Cluster expansion of a lattice gas on the three-layer fcc(100) film: how to share the energy among clusters

The infinite three-layer fcc(100) film consists of the integer points (x, y, z) with x + y + z even and z = 0, 2 (type A) or 1 (type B), with metric R² = x² + y² + z². Each site has an occupation n = 0 or 1, and H = Σ V nᵢnⱼ + Σ W nᵢnⱼnₖ − Σ μ nᵢ, counting each pair once, with couplings labelled by symmetry class. W₁ acts on every image of the equilateral triangle (0,0,0), (1,0,1), (0,1,1) (8/3 per site). W₂ acts on every image of the equilateral triangle (0,0,0), (1,1,0), (1,0,1) (8/3 per site).

class | R² | example | pairs per site
1 | 2 | (0,0,0) to (1,0,1), A–B | 8/3
1′ | 2 | (0,0,0) to (1,1,0), A–A | 4/3
1″ | 2 | (1,0,1) to (0,1,1), B–B | 2/3

Bound the ground-state energy per site, E₀, for (V₁, V₁′, V₁″, W₁, W₂, μ) = (4, 3, 1, −2, 1, 13), (5, 4, 5, −1, −2, 11) and (3, 3, 2, −1, 1, 27).

With spatial averages θ = ⟨n⟩, P = ⟨nᵢnⱼ⟩ and T = ⟨nᵢnⱼnₖ⟩, the energy per site is E = (8/3)V₁P₁ + (4/3)V₁′P₁′ + (2/3)V₁″P₁″ + (8/3)W₁T₁ + (8/3)W₂T₂ − (2/3)μθ_A − (1/3)μθ_B. If a cluster's energy ε averages to E over its symmetry images, then E₀ ≥ min ε. Equal shares divide each coefficient by the number of such terms in the cluster. Optimized shares, from a linear program, move weight between terms that are congruent under the lattice's symmetries. Consistent marginals also allow differences of congruent products that are not in H, which average to zero too. Every bound is checked exactly on all states. The clusters need not be nested, and a site's letter also stands for its value.

sites | cluster | terms in θ_A, θ_B, P₁, P₁′, P₁″, T₁, T₂ | states up to symmetry
6 | a (0,0,0), b (1,1,0), c (1,0,1), d (0,1,1), e (0,0,2), f (1,1,2) | 4, 2, 8, 2, 1, 4, 4 | 21
9 | a (0,0,0), b (2,0,0), c (1,1,0), d (0,2,0), e (2,2,0), f (1,0,1), g (0,1,1), k (2,1,1), l (1,2,1) | 5, 4, 12, 4, 4, 8, 8 | 102
10 | a (0,0,0), b (1,1,0), c (0,−1,1), d (−1,0,1), e (1,0,1), f (0,1,1), g (2,1,1), k (1,2,1), l (0,0,2), m (1,1,2) | 4, 6, 16, 2, 7, 16, 4 | 204
13 | a (1,−1,0), b (0,0,0), c (2,0,0), d (1,1,0), e (0,−1,1), f (2,−1,1), g (1,0,1), k (0,1,1), l (2,1,1), m (1,−1,2), o (0,0,2), p (2,0,2), r (1,1,2) | 8, 5, 24, 8, 4, 16, 16 | 708

The 6-site cluster can be checked by hand. The table below lists its states up to symmetry, with their sums of the terms in θ_A, θ_B, P₁, P₁′, P₁″, T₁, T₂, and their energies.
For (4, 3, 1, −2, 1, 13), equal shares for (θ_A, θ_B, P₁, P₁′, P₁″, T₁, T₂) are (−13/6, −13/6, 4/3, 2, 2/3, −4/3, 2/3), which gives ε₁ ≥ −16/3.
For (5, 4, 5, −1, −2, 11), equal shares are (−11/6, −11/6, 5/3, 8/3, 10/3, −2/3, −4/3), which gives ε₂ ≥ −11/3.
For (3, 3, 2, −1, 1, 27), equal shares are (−9/2, −9/2, 1, 2, 4/3, −2/3, 2/3), which gives ε₃ ≥ −14.

abcdef | sums of its terms | 6ε₁ | 6ε₂ | 6ε₃
000000 | 0, 0, 0, 0, 0, 0, 0 | 0 | 0 | 0
000001 | 1, 0, 0, 0, 0, 0, 0 | −13 | −11 | −27
000011 | 2, 0, 0, 1, 0, 0, 0 | −14 | −6 | −42
000100 | 0, 1, 0, 0, 0, 0, 0 | −13 | −11 | −27
000101 | 1, 1, 1, 0, 0, 0, 0 | −18 | −12 | −48
000111 | 2, 1, 2, 1, 0, 0, 1 | −7 | −5 | −53
001100 | 0, 2, 0, 0, 1, 0, 0 | −22 | −2 | −46
001101 | 1, 2, 2, 0, 1, 1, 0 | −27 | 3 | −65
001111 | 2, 2, 4, 1, 1, 2, 2 | −12 | 8 | −64
010001 | 2, 0, 0, 0, 0, 0, 0 | −26 | −22 | −54
010010 | 2, 0, 0, 0, 0, 0, 0 | −26 | −22 | −54
010011 | 3, 0, 0, 1, 0, 0, 0 | −27 | −17 | −69
010101 | 2, 1, 2, 0, 0, 0, 0 | −23 | −13 | −69
010110 | 2, 1, 2, 0, 0, 0, 0 | −23 | −13 | −69
010111 | 3, 1, 3, 1, 0, 0, 1 | −12 | −6 | −74
011101 | 2, 2, 4, 0, 1, 2, 0 | −32 | 8 | −84
011110 | 2, 2, 4, 0, 1, 2, 0 | −32 | 8 | −84
011111 | 3, 2, 6, 1, 1, 3, 2 | −17 | 13 | −83
110011 | 4, 0, 0, 2, 0, 0, 0 | −28 | −12 | −84
110111 | 4, 1, 4, 2, 0, 0, 2 | −1 | 1 | −79
111111 | 4, 2, 8, 2, 1, 4, 4 | −2 | 18 | −82

For (4, 3, 1, −2, 1, 13), take vacancies only at (0,0,0), (0,0,2), with periods (2,0,0), (0,2,0) (6-site cell). Its moments (θ_A, θ_B, P₁, P₁′, P₁″, T₁, T₂) are (1/2, 1, 1/2, 0, 1, 1/2, 0), so E₀ ≤ −16/3. The table gives a lowest state of each cluster under equal shares, and its lower bounds. Gaps, in brackets, are relative to the ordering energy (a uniformly random configuration’s energy minus this one’s), −3 + 16/3 = 7/3. Consistent marginals gain nothing over optimized shares on these clusters. An entry “same” repeats the bound to its left.

sites | lowest state | equal | optimized
6 | 011101 | −16/3 | same
9 | 110110000 | −104/15 (69%) | −16/3
10 | 0111000001 | −358/63 (15%) | −16/3
13 | 0110111110110 | −16/3 | same

So E₀ = −16/3. On 9 sites equal shares pick 110110000, which, averaged over the cluster's symmetries, gives ⟨c⟩ = 0 but ⟨a⟩ = 1, although these are congruent.

For (5, 4, 5, −1, −2, 11), take particles only where 2x + z ≡ 0 mod 4 (6-site cell). Its moments are (1/2, 0, 0, 0, 0, 0, 0), so E₀ ≤ −11/3. Gaps, in brackets, are relative to the ordering energy, −1 + 11/3 = 8/3. Consistent marginals gain nothing over optimized shares on these clusters.

sites | lowest state | equal | optimized
6 | 010001 | −11/3 | same
9 | 110110000 | −88/15 (83%) | −11/3
10 | 0111000001 | −278/63 (28%) | −11/3
13 | 0110000000110 | −11/3 | same

So E₀ = −11/3.

For (3, 3, 2, −1, 1, 27), take particles on type A and vacancies on type B. Its moments are (1, 0, 0, 1, 0, 0, 0), so E₀ ≤ −14. Gaps, in brackets, are relative to the ordering energy, −61/6 + 14 = 23/6. Consistent marginals gain nothing over optimized shares on these clusters.

sites | lowest state | equal | optimized
6 | 011101 | −14 | same
9 | 110111111 | −271/15 (106%) | −14
10 | 1111001111 | −114/7 (60%) | −14
13 | 1111110111111 | −218/15 (14%) | −14

So E₀ = −14. On 9 sites equal shares pick 110111111, which gives ⟨cf⟩ = 0 but ⟨af⟩ = 1.

The linear programs for the two largest clusters took 0.1 s on 10 sites and 0.3 s on 13 sites.